Building Bazley's bound for ¹A₁′, ³E₁′ and ¹E₁′ in two electrons on six charges 2/3 (centred pentagon, R = 2.5 bohr)

Two electrons move in the continuum around fixed point charges: X(2), X(3), X(4), X(5) and X(6) go round a regular pentagon, at a distance R from X(1) at its centre, where R = 2.5. In atomic units Ĥ = h₁ + h₂ + 1/r₁₂, with h = −∇²/2 − (2/3)/r_X(1) − (2/3)/r_X(2) − (2/3)/r_X(3) − (2/3)/r_X(4) − (2/3)/r_X(5) − (2/3)/r_X(6). Energies omit the Coulomb energy among the centres, 5·(4/9)/2.5 + 5·(4/9)/2.939 + 5·(4/9)/4.755 ≈ 2.112. The point group is D5h, with X(1) at (0, 0, 0) and X(2) at (2.50, 0, 0) and the others placed by symmetry. In each of the sectors ¹A₁′ (totally symmetric), ³E₁′ (transforming like x) and ¹E₁′, the levels are E₀ ≤ E₁ ≤ …, with each multiplet counted once. Which configurations carry the lower bound on E₀?

Bounds are rounded outwards (lower ones down, upper ones up). Gaps and percentages come from the printed numbers.

The states of h below −0.367 are counted by the eigenvalues above 1 of its Birman–Schwinger kernel. Expanding that in 1224 Sturmians, with a bound on the rest, shows that eigenvalue number 29 is at most 0.983, so there are only 28: 5×a₁′ + 4×e₁′ + 3×a₂″ + 3×e₂′ + 2×e₁″ + e₂″. Gaussian orbitals |i⟩ approximate those, and e₂′ + e₁′ + a₁′ + e₁″ more, marked °, allow for correlation. Bounds on their residuals prove h ≥ Σ eᵢ|i⟩⟨i| − 0.367(1 − P), where P projects on all 35. These are the main ones used below, with their radius about the centre of charge, their mean inverse distance from each kind of centre (which shows where they sit) and their e:

orbital | √⟨r²⟩ | ⟨1/r_X(1)⟩ | ⟨1/r_X(2)⟩ | e
1a₁′ | 1.92 | 0.79 | 0.41 | −1.5303
1e₁′ | 2.71 | 0.44 | 0.42 | −1.1921
1a₂″ | 2.91 | 0.43 | 0.31 | −0.9311
2a₁′ | 3.21 | 0.60 | 0.35 | −0.9188
1e₂′ | 3.2 | 0.35 | 0.40 | −0.8985
1e₁″ | 3.9 | 0.30 | 0.27 | −0.6843
3a₁′ | 4.0 | 0.30 | 0.26 | −0.6706
2e₁′ | 5.0 | 0.28 | 0.24 | −0.6134
2a₂″ | 5.4 | 0.27 | 0.21 | −0.5378
4e₁′ | 8.1 | 0.18 | 0.16 | −0.3784
5e₁′° | 5.0 | 0.46 | 0.35 | −0.2331

Without repulsion a configuration has its bare energy, the sum of its e. A state with an electron outside P is only known to lie above −1.5303 − 0.367 = −1.8973, a ceiling on every bound from these orbitals. Bazley's projection restores part of the repulsion: by Cauchy–Schwarz, 1/r₁₂ is at least the operator that is (Q r₁₂ Q)⁻¹ on a set Q of configurations and 0 elsewhere, so that replacement lowers every level. A bound is set either by an eigenvalue of the matrix inside Q or by something left outside. Q starts from the lowest configuration. Each later step adds the lowest one outside if that holds the bound down, and otherwise the one that gains most at that step. The first few give a certificate: with their bare energies D on a diagonal and a rounded matrix M ≥ Q r₁₂ Q, completing squares in D + M⁻¹ − x leaves as many negative ones as there are eigenvalues below x. That is done with the exact M⁻¹ and shown rounded, without terms under 0.0005, and rounding M and x can leave it a little below the table's row for the same configurations. The conclusions use each table's last row, and not these short certificates.

¹A₁′ has 6·7/2 (a₁′⊗a₁′) + 5·6/2 (e₁′⊗e₁′) + 3·4/2 (a₂″⊗a₂″) + 4·5/2 (e₂′⊗e₂′) + 3·4/2 (e₁″⊗e₁″) + 1·2/2 (e₂″⊗e₂″) = 59 configurations. From above, 128 correlated Gaussians give −2.6142, which leaves 0.4464 to recover from bare (1a₁′)².

added to Q | its bare energy | bound set by | E₀ ≥ | recovered
(1a₁′)² | −1.5303 − 1.5303 = −3.0606 | Q's matrix | −2.6575 | 90.3%
1a₁′ 2a₁′ | −1.5303 − 0.9188 = −2.4491 | Q's matrix | −2.6460 | 92.9%
(1e₁′)² | −1.1921 − 1.1921 = −2.3842 | Q's matrix | −2.6383 | 94.6%
(1a₂″)² | −0.9311 − 0.9311 = −1.8622 | Q's matrix | −2.6364 | 95.0%
1e₁′ 2e₁′ | −1.1921 − 0.6134 = −1.8055 | Q's matrix | −2.6348 | 95.4%
(2a₁′)² | −0.9188 − 0.9188 = −1.8376 | Q's matrix | −2.6337 | 95.6%
1a₂″ 2a₂″ | −0.9311 − 0.5378 = −1.4689 | Q's matrix | −2.6330 | 95.8%
all 59 |  | Q's matrix | −2.6257 | 97.4%

For the first three, with x = −2.641:

rows of M | rows of M⁻¹, to four decimals | diagonal of D + M⁻¹ − x
2.49  −0.76  0.65 | 0.4448  0.0866  −0.0641 | 0.0252
−0.76  3.31  −0.80 | 0.0866  0.3370  0.0622 | 0.5289
0.65  −0.80  3.43 | −0.0641  0.0622  0.3182 | 0.5750

The quadratic form is about 0.575(v₃ − 0.111v₁ + 0.108v₂)² + 0.522(v₂ + 0.179v₁)² + 0.0013v₁². Outside Q nothing is below 1a₁′ 3a₁′ at −2.2009, so E₀ ≥ −2.641, against the table's −2.6383.

³E₁′ has 6·5 (a₁′⊗e₁′) + 5·4 (e₁′⊗e₂′) + 3·3 (a₂″⊗e₁″) + 4·3/2 (e₂′⊗e₂′) + 3·1 (e₁″⊗e₂″) = 68 configurations. From above, 128 correlated Gaussians give −2.4175, which leaves 0.3049 to recover from bare 1a₁′ 1e₁′.

added to Q | its bare energy | bound set by | E₀ ≥ | recovered
1a₁′ 1e₁′ | −1.5303 − 1.1921 = −2.7224 | Q's matrix | −2.4397 | 92.7%
1e₁′ 2a₁′ | −1.1921 − 0.9188 = −2.1109 | Q's matrix | −2.4325 | 95.1%
1e₁′ 1e₂′ | −1.1921 − 0.8985 = −2.0906 | Q's matrix | −2.4297 | 96.0%
1a₁′ 2e₁′ | −1.5303 − 0.6134 = −2.1437 | Q's matrix | −2.4273 | 96.8%
2a₁′ 2e₁′ | −0.9188 − 0.6134 = −1.5322 | Q's matrix | −2.4266 | 97.0%
1a₁′ 4e₁′ | −1.5303 − 0.3784 = −1.9087 | Q's matrix | −2.4261 | 97.2%
1a₁′ 5e₁′° | −1.5303 − 0.2331 = −1.7634 | Q's matrix | −2.4255 | 97.4%
all 68 |  | Q's matrix | −2.4219 | 98.6%

For the first three, with x = −2.432:

rows of M | rows of M⁻¹, to four decimals | diagonal of D + M⁻¹ − x
3.55  −0.81  −0.53 | 0.2989  0.0532  0.0340 | 0.0085
−0.81  4.26  0.46 | 0.0532  0.2472  −0.0217 | 0.5683
−0.53  0.46  3.94 | 0.0340  −0.0217  0.2609 | 0.6023

The quadratic form is about 0.602(v₃ + 0.056v₁ − 0.036v₂)² + 0.568(v₂ + 0.096v₁)² + 0.0014v₁². Outside Q nothing is below 1a₁′ 2e₁′ at −2.1437, so E₀ ≥ −2.432, against the table's −2.4297.

¹E₁′ has 6·5 (a₁′⊗e₁′) + 5·4 (e₁′⊗e₂′) + 3·3 (a₂″⊗e₁″) + 4·5/2 (e₂′⊗e₂′) + 3·1 (e₁″⊗e₂″) + 1·2/2 (e₂″⊗e₂″) = 73 configurations. From above, 128 correlated Gaussians give −2.3013, which leaves 0.4211 to recover from bare 1a₁′ 1e₁′.

added to Q | its bare energy | bound set by | E₀ ≥ | recovered
1a₁′ 1e₁′ | −1.5303 − 1.1921 = −2.7224 | Q's matrix | −2.3410 | 90.6%
1e₁′ 1e₂′ | −1.1921 − 0.8985 = −2.0906 | Q's matrix | −2.3325 | 92.6%
1a₁′ 2e₁′ | −1.5303 − 0.6134 = −2.1437 | Q's matrix | −2.3262 | 94.1%
1a₁′ 4e₁′ | −1.5303 − 0.3784 = −1.9087 | Q's matrix | −2.3244 | 94.5%
1a₁′ 5e₁′° | −1.5303 − 0.2331 = −1.7634 | Q's matrix | −2.3219 | 95.1%
1a₂″ 1e₁″ | −0.9311 − 0.6843 = −1.6154 | Q's matrix | −2.3203 | 95.5%
1e₁′ 3a₁′ | −1.1921 − 0.6706 = −1.8627 | Q's matrix | −2.3195 | 95.7%
all 73 |  | Q's matrix | −2.3138 | 97.0%

For the first three, with x = −2.329:

rows of M | rows of M⁻¹, to four decimals | diagonal of D + M⁻¹ − x
2.63  −0.67  −0.68 | 0.4114  0.0684  0.0530 | 0.0180
−0.67  3.85  0.23 | 0.0684  0.2718  −0.0032 | 0.5102
−0.68  0.23  4.98 | 0.0530  −0.0032  0.2082 | 0.3935

The quadratic form is about 0.510(v₂ + 0.134v₁ − 0.006v₃)² + 0.393(v₃ + 0.136v₁)² + 0.0015v₁². Outside Q nothing is below 1e₁′ 2a₁′ at −2.1109, so E₀ ≥ −2.329, against the table's −2.3262.

Taking out of the full Q every configuration with an orbital of one symmetry lowers the bounds by:

orbitals | ¹A₁′ | ³E₁′ | ¹E₁′
a₁′ | 0.4349 (to bare (1a₁′)²) | 0.3005 (to bare 1a₁′ 1e₁′) | 0.4086 (to bare 1a₁′ 1e₁′)
e₁′ | 0.0130 | 0.3005 (to bare 1a₁′ 1e₁′) | 0.4086 (to bare 1a₁′ 1e₁′)
e₂′ | 0.0007 | 0.0040 | 0.0108
a₂″ | 0.0026 | 0.0009 | 0.0029
e₁″ | 0.0005 | 0.0009 | 0.0029
e₂″ | under 0.0001 | 0.0001 | 0.0001

The full bounds took 29 s. In the vector that attains each (uncertified), the slack comes from the projected repulsion and from replacing h by e. Those two parts reach from the unrounded bound up to that vector's own true energy, and so need not add up to the gap to the Gaussians' upper bound. That gap is also given relative to the ionization energy (the ion's ground energy, from a separate trial function, less this level's upper bound: −1.530 + 2.614 = 1.084 for ¹A₁′, −1.530 + 2.417 = 0.887 for ³E₁′, −1.530 + 2.301 = 0.771 for ¹E₁′).

sector | leading weights | true − projected repulsion | ⟨h₁ + h₂⟩ − bare | gap
¹A₁′ | (1a₁′)² 0.928, 1a₁′ 2a₁′ 0.041, (1e₁′)² 0.025 | 0.4026 − 0.3871 = 0.0155 | 0.0013 | 0.0115 (1.1%)
³E₁′ | 1a₁′ 1e₁′ 0.977, 1e₁′ 2a₁′ 0.011, 1a₁′ 2e₁′ 0.0051 | 0.2898 − 0.2860 = 0.0038 | 0.0014 | 0.0044 (0.50%)
¹E₁′ | 1a₁′ 1e₁′ 0.941, 1a₁′ 2e₁′ 0.028, 1e₁′ 1e₂′ 0.023 | 0.3882 − 0.3706 = 0.0176 | 0.0017 | 0.0125 (1.6%)